Casimir bounds for Ni₆Gd₄ as a 10-site fragment of the face-centred cubic lattice

Sites 1, 2, 4, 5 are Gd³⁺ (s = 7/2); sites 3, 6…10 are Ni²⁺ (s = 1). H = Σ J Sᵢ·Sⱼ over 24 bonds (model values, cm⁻¹):
J = 12 on 3–6, 3–7, 3–8, 3–9, 6–7, 6–8, 6–10, 7–9, 7–10, 8–9, 8–10, 9–10
J = −2 on 1–3, 1–6, 1–7, 2–3, 2–6, 2–8, 3–4, 3–5, 4–7, 4–9, 5–8, 5–9
Bound E₀, the lowest of its 2,985,984 energies, by splitting H into solvable pieces.

Bounds are rounded outwards (lower ones down, upper ones up). Gaps, the slack and its shares come from the printed numbers.

If H is a sum of pieces, E₀ is at least the sum of their lowest eigenvalues. S(A) sums the spins on the sites A, so S(A)² = Σ s(s+1) + 2Σ Sᵢ·Sⱼ. Two such spins of sizes a and b, coupled to c (written a ⊗ b → c), have S(A)·S(B) = [c(c+1) − a(a+1) − b(b+1)]/2. Images are under the 8 symmetries generated by (2 4)(6 7)(8 9) and (1 2)(4 5)(7 8).

Minimizing each bond, E₀ ≥ −12×2×1×(7/2) − 12×12×1×(1 + 1) = −372. That would need S₃·S(6,7,8,9) = −4×2 = −8, below its minimum −5.

A star is a site with some of its neighbours. A linear program shares the couplings among stars:
  6 S₃·S(6,7,8,9) ≥ −6×1×(4 + 1) = −30
  6 S₆·S(3,7,8,10) ≥ −6×1×(4 + 1) = −30; likewise S₇·S(3,6,9,10), S₈·S(3,6,9,10) and S₉·S(3,7,8,10)
  6 S₁₀·S(6,7,8,9) ≥ −6×1×(4 + 1) = −30
  −2 S₁·S₃ ≥ −2×(7/2)×1 = −7; likewise S₂·S₃, S₃·S₄ and S₃·S₅
  −2 S₁·S₆ ≥ −2×(7/2)×1 = −7; likewise S₁·S₇, S₂·S₆, S₂·S₈, S₄·S₇, S₄·S₉, S₅·S₈ and S₅·S₉
Pairs in several pieces get their full J: 2×6 = 12 on 3–6, 6–7, 6–10 (and pairs equivalent by symmetry). So E₀ ≥ −30 − 4×30 − 30 − 4×7 − 8×7 = −264. No weights do better: ⟨Sᵢ·Sⱼ⟩ = 3.5 on 1–3, 1–6, 1–7, 2–3, 2–6, 2–8, 3–4, 3–5, 4–7, 4–9, 5–8, 5–9; −1.25 on 3–6, 3–7, 3–8, 3–9, 6–7, 6–8, 6–10, 7–9, 7–10, 8–9, 8–10, 9–10 obeys all such inequalities at this energy. But it makes S(3,6,7)² = 6 + 2×(−3×1.25) = −1.5, below its minimum 0.

Adding triangles and tetrahedra:
  3 S(3,6,7)² ≥ 0; likewise S(3,6,8)², S(3,7,9)² and S(3,8,9)²
  3 S(6,7,10)² ≥ 0; likewise S(6,8,10)², S(7,9,10)² and S(8,9,10)²
  −2 S₁·S₃ ≥ −2×(7/2)×1 = −7; likewise S₂·S₃, S₃·S₄ and S₃·S₅
  −2 S₁·S₆ ≥ −2×(7/2)×1 = −7; likewise S₁·S₇, S₂·S₆, S₂·S₈, S₄·S₇, S₄·S₉, S₅·S₈ and S₅·S₉
Pairs in several pieces get their full J: 2×6 = 12 on 3–6, 6–7, 6–10 (and pairs equivalent by symmetry). Subtract the squares' s(s+1) terms, 72×2 = 144. So E₀ ≥ −4×7 − 8×7 − 144 = −228. Bicliques such as S(3,6)·S(1,2,7,8) gain nothing.

S(A)², S(B)² and S(A)·S(B) commute, so mixed pieces are solvable too, bonded or not:
  12 S₁₀·S(6,7,8,9) + 3 S(6,7,8,9)² is least at 1 ⊗ 2 → 1: 12×(−3) + 3×6 = −18
  −2 S₁·S(3,6,7) + 3 S(3,6,7)² is least at 7/2 ⊗ 1 → 9/2: −2×3.5 + 3×2 = −1 [4 images]
  −6 S₆·S₉ ≥ −6×1×1 = −6; likewise S₇·S₈
Pairs in several pieces get their full J: 2×6 = 12 on 3–6, 6–7; 6 − 6 = 0 on 6–9 (and pairs equivalent by symmetry). Subtract the squares' s(s+1) terms, 48×2 = 96. So E₀ ≥ −18 − 4×1 − 2×6 − 96 = −130.

Any state's mean energy bounds E₀ from above. A collinear state with 7, 8 down frustrates 1–7, 2–8, 3–6, 3–9, 4–7, 5–8, 6–10, 9–10 and gives −8×12 − 8×7 + 4×7 + 4×12 = −76. In a coupled state Sᵢ acts as gᵢS(A) (projection theorem), with g = 1 at first. Joining A to B adds the energy K times the product S(A)·S(B), where K = Σ J gᵢgⱼ over the bonds between them:
  Align S(1,2,4,5) to 14: g = 1/4.
  Align S(6,9) to 2: g = 1/2.
  Align S(7,8) to 2: g = 1/2.
  S(6,9) with S(7,8), 2 ⊗ 2 → 2: product (6 − 6 − 6)/2 = −3, K = 4×12×(1/2)×(1/2) = 12, energy −36; g scales by 1/2 and 1/2.
  S(6,7,8,9) with S₁₀, 2 ⊗ 1 → 1: product (2 − 6 − 2)/2 = −3, K = 4×12×(1/4) = 12, energy −36; g scales by (6 − 3)/2 = 3/2 and −1/2.
  S₃ with S(6…10), 1 ⊗ 1 → 1: product (2 − 2 − 2)/2 = −1, K = 4×12×(3/8) = 18, energy −18; g scales by 1/2 and 1/2.
  S(1,2,4,5) with S(3,6…10), 14 ⊗ 1 → 15: product (240 − 210 − 2)/2 = 14, K = −4×2×(1/4)×(1/2) − 8×2×(3/16)×(1/4) = −1.75, energy −24.5.
So E₀ ≤ −2×36 − 18 − 24.5 = −114.5, with S = 15.

method | certified E₀ | relative gap to −116.85
24 bonds | ≥ −372.00 | 218%
+ 502 stars | ≥ −264.00 | 126%
+ 24 triangles and tetrahedra | ≥ −228.00 | 95.1%
+ 82 bicliques | ≥ −228.00 | 95.1%
7 pieces as above | ≥ −130.00 | 11%
SDP, ⟨O†O⟩ ≥ 0 for O linear in the spins (11 moments, <0.1 s) | ≥ −165.01 | 41%
SDP, O quadratic (177 moments, 0.1 s) | ≥ −119.53 | 2.3%
collinear | ≤ −76.00 | 35%
coupled | ≤ −114.50 | 2.0%
matrix-product state (36 multiplets kept, S = 15, 2 s) | ≤ −116.85 | 0

Uncertified ⟨Sᵢ·Sⱼ⟩, averaged over images, in the matrix-product state (coupled state in brackets): 1.87 (1.75) on 1–3, 0.76 (0.66) on 1–6, −0.39 (−0.38) on 3–6, −0.74 (−0.75) on 6–7, −0.73 (−0.75) on 6–10. The last split's slack, −116.85 + 130 = 13.15, divides among its pieces by how far their means in that state (from unrounded correlations) exceed their minima:
piece | mean | minimum | share with images
−2 S₁·S(3,6,7) + 3 S(3,6,7)² | 2.03 | −1 | 92%
12 S₁₀·S(6,7,8,9) + 3 S(6,7,8,9)² | −17.11 | −18 | 7%
−6 S₆·S₉ | −5.938 | −6 | 1%